Six impenetrable particles of unequal masses

Point particles of masses 3, 2, 3, 2, 1 and 4 keep that order in a hard box of length 1. H = −Σ(1/mᵢ)∂ᵢ², and ψ vanishes at every contact, so this is a billiard in a 6-simplex. Bound its ground energy E, in units of π².

Bounds are rounded outwards (lower ones down, upper ones up). Percentages come from the printed bounds.

Equal masses m are free fermions with E = 91/m, and adding mass lowers E, so 91/4 ≤ E ≤ 91.

Let s₀, …, s₆ be the gaps. Their product φ is positive, and its local energy Hφ/φ, whose minimum is a lower bound (Barta), is 2/(3s₀s₁) + 1/(s₁s₂) + 2/(3s₂s₃) + 1/(s₃s₄) + 2/(s₄s₅) + 1/(2s₅s₆). Apply AM–GM with the weights (6, 6, 5, 5, 8, 5)/35. The resulting monomial is least at s = (6, 12, 11, 10, 13, 13, 5)/70, so π²E ≥ 8×35³/(5⁵·6⁶·8⁸·10¹⁵·11¹¹·12¹⁸·13²⁶·15⁵·18⁶·20⁵)^(1/35), or E ≥ 24.76.

Dropping the kinetic energy of every (k + 1)-th particle turns it into a wall that may stand anywhere. A block between walls costs e/length², and by Hölder the blocks together cost at least (Σ∛e)³. Unequal blocks are triangles and tetrahedra, certified by finite elements. Their e and all cube roots are rounded down.

k | frozen particles | blocks' masses and e | cost
1 | 1, 3, 5 | (2) 1/2; (2) 1/2; (4) 1/4 | (0.793 + 0.793 + 0.629)³ ≥ 10.86
1 | 2, 4, 6 | (3) 1/3; (3) 1/3; (1) 1 | (0.693 + 0.693 + 1)³ ≥ 13.58
2 | 1, 4 | (2, 3) 2.062; (1, 4) 2.812 | (1.272 + 1.411)³ ≥ 19.31
2 | 2, 5 | (3) 1/3; (3, 2) 2.062; (4) 1/4 | (0.693 + 1.272 + 0.629)³ ≥ 17.45
2 | 3, 6 | (3, 2) 2.062; (2, 1) 3.643 | (1.272 + 1.538)³ ≥ 22.18
3 | 1, 5 | (2, 3, 2) 6.265; (4) 1/4 | (1.843 + 0.629)³ ≥ 15.10
3 | 2, 6 | (3) 1/3; (3, 2, 1) 8.116 | (0.693 + 2.009)³ ≥ 19.72
3 | 3 | (3, 2) 2.062; (2, 1, 4) 7.369 | (1.272 + 1.945)³ ≥ 33.29
3 | 4 | (3, 2, 3) 5.325; (1, 4) 2.812 | (1.746 + 1.411)³ ≥ 31.46

Each particle moves in k of its k + 1 rows, so E ≥ 10.86 + 13.58 ≥ 24.44, E ≥ (19.31 + 17.45 + 22.18)/2 ≥ 29.47 and E ≥ (15.10 + 19.72 + 33.29 + 31.46)/3 ≥ 33.19. From above, try Πsᵃ, with a power a for each gap.

gap | adjacent Σ1/m | a | Σ(1/m)/(2a − 1) | mean s
s₀ | 1/3 | 1 | 1/3 | 3/27 = 0.111
s₁ | 1/3 + 1/2 = 5/6 | 3/2 | 5/12 | 4/27 = 0.148
s₂ | 1/2 + 1/3 = 5/6 | 3/2 | 5/12 | 4/27 = 0.148
s₃ | 1/3 + 1/2 = 5/6 | 3/2 | 5/12 | 4/27 = 0.148
s₄ | 1/2 + 1 = 3/2 | 7/4 | 3/5 | 4.5/27 = 0.167
s₅ | 1 + 1/4 = 5/4 | 7/4 | 1/2 | 4.5/27 = 0.167
s₆ | 1/4 | 1 | 1/4 | 3/27 = 0.111

With Σ(2a + 1) = 27 and the fourth column's sum, Dirichlet's integral gives π²E ≤ 26×25×(44/15)/4. A polynomial factor improves on it:

degree | terms | E ≤ | excess over 33.29 | time
0 | 1 | 48.30 | 45% | 4 ms
1 | 7 | 47.96 | 44% | 4 ms
2 | 28 | 44.28 | 33% | 4 ms
3 | 84 | 43.38 | 30% | 9 ms

So 33.29 ≤ E ≤ 43.38, where the lower bound is the cost of freezing particle 3, since each row is a bound by itself. The last trial state has the mean gaps (0.108, 0.146, 0.148, 0.149, 0.179, 0.169, 0.101).